Is there a gap in a four-state chain with the moves 10 ↔ 23, 11 ↔ 30 and 12 ↔ 21?

Each site of an infinite chain has the states |0⟩, |1⟩, |2⟩, |3⟩, and H = Σhᵢ, where hᵢ acts on 2 consecutive sites as P₁ + 3P₂ + P₃, with orthogonal projectors on
P₁: |10⟩ − |23⟩
P₂: 3|11⟩ − 2|30⟩
P₃: 3|12⟩ + |21⟩
Bound Δ, the infimum of the positive spectrum over all finite defects and domain walls between zero-energy states.

All bounds are rounded outwards (lower ones down, upper ones up). The percentage width comes from the printed bounds.

The moves conserve the count N(1) − N(2) + 2N(3). Up to period 3, the repeating patterns on which no term acts are 0, 2, 3, 02, 13, 002, 022, 032 and 133.

Upper bounds. H maps a finite defect in such patterns only to other shapes and positions of it, and any positive level among these is at least Δ (z is the Bloch phase per step, tried at ±1). A search of hundreds of defects for low levels gave these examples:
- …222 1 222… only hops, in steps of 1. On it 10H = 10 + 3z + 3z⁻¹. At z = −1 this is 2/5.
- …000 12 333…, …000 21 333…, …000 110 333… and …000 300 333… form a closed class, which stays in place. On it 130H = [[182,39,−65,0], [39,13,0,0], [−65,0,335,−180], [0,0,−180,120]]. Here there is 1 zero mode, and the next level is at most 0.1248, a root of 260x³ − 1300x² + 1433x − 159.
- …333 022 333… belongs to a closed class of 25 shapes, which stays in place. Here there is 1 zero mode, and the next level is at most 0.04107.
- …333 00 0202… reaches 54 shapes. Keeping 3, 10, 40, 54 of them, always adding the narrowest neighbour (widths up to 3, 4, 6, 6), and minimizing ⟨H²⟩/⟨H⟩, which ignores zero modes, gives Δ ≤ 0.275, 0.102, 0.0685, 0.0344.

On 3 sites, h₁+h₂ splits the strings on which it acts into connected classes:
010 023 (and 6 more with this spectrum): [[1,−1], [−1,1]]/2, eigenvalues 0, 1
011 030 (and 2 more with this spectrum): [[27,−18], [−18,12]]/13, eigenvalues 0, 3
100 112 121 211 230 302: [[65,0,0,0,−65,0], [0,387,39,0,0,−180], [0,39,130,39,0,0], [0,0,39,283,−180,0], [−65,0,0,−180,185,0], [0,−180,0,0,0,120]]/130, eigenvalues 0, 0.204, 0.739, 1.06, 3.29, …
110 123 213 300: [[335,−65,0,−180], [−65,182,39,0], [0,39,13,0], [−180,0,0,120]]/130, characteristic polynomial x(260x³ − 1300x² + 1433x − 159), eigenvalues 0, 0.125, 1.42, 3.46
111 130 301: [[54,−18,−18], [−18,12,0], [−18,0,12]]/13, eigenvalues 0, 12/13, 66/13
120 210 223: [[9,3,0], [3,6,−5], [0,−5,5]]/10, characteristic polynomial x(20x² − 40x + 19), eigenvalues 0, (10 − √5)/10, (10 + √5)/10
122 212 221: [[9,3,0], [3,10,3], [0,3,1]]/10, eigenvalues 0, 7/10, 13/10

Lower bounds. Let εₘ be the least nonzero level of m consecutive terms with open ends. Terms more than 1 apart commute, so their products are ≥ 0, and ‖h‖ ≤ 3. Squaring the block and adding its translates, as Knabe did, then gives Δ ≥ (mεₘ − 3)/(m − 1), which no length below makes positive. More flexibly, a semidefinite program makes Σᵢⱼhᵢhⱼ/(m − |i − j|) − γΣhᵢ/m + Y⊗1 − 1⊗Y ≥ 0 on the block, where Y acts on the excited states of m − 1 terms, within each class of strings that they connect. Over all translates Y cancels and only distant products are missing, so H² ≥ γH and Δ ≥ γ.
m | largest matrix | εₘ ≥ | in the class of | unknowns in Y | γ | seconds
2 | 6 | 0.1247 | 110 | 3 | fails (≈ −1.2) | 0.03
3 | 13 | 0.0662 | 1003 | 40 | fails (≈ −0.15) | 0.1
4 | 34 | 0.0410 | 10010 | 378 | fails (≈ −0.020) | 0.4
5 | 86 | 0.0343 | 100000 | 3175 | 0.0277 | 13
6 | 210 | 0.0334 | 1000020 | – | not run | 0.6

What mattered at m = 5. Each version of that inequality is limited by a worst block state (uncertified), whose products at distance 0, 1, … add up to about the best γ, in units of its energy. With Y = 0 it has 1, 7, 35, 50, 7% of its energy on successive terms, whereas Y forces equal shares.
version | % of its energy in the leading parts of h | products by distance | γ
Y = 0 | P₁: 52, P₂: 25, P₃: 23 | 1.495, −1.780, 0.028, 0.001, ≈0 | none
no products beyond distance 1 | P₃: 41, P₂: 30, P₁: 29 | 1.603, −1.968 | none
full | P₃: 47, P₁: 36, P₂: 17 | 1.3387, −1.4436, 0.1065, 0.0250, 0.0011 | 0.0277

So 0.0277 ≤ Δ ≤ 0.0344, a width of 19% of the upper bound.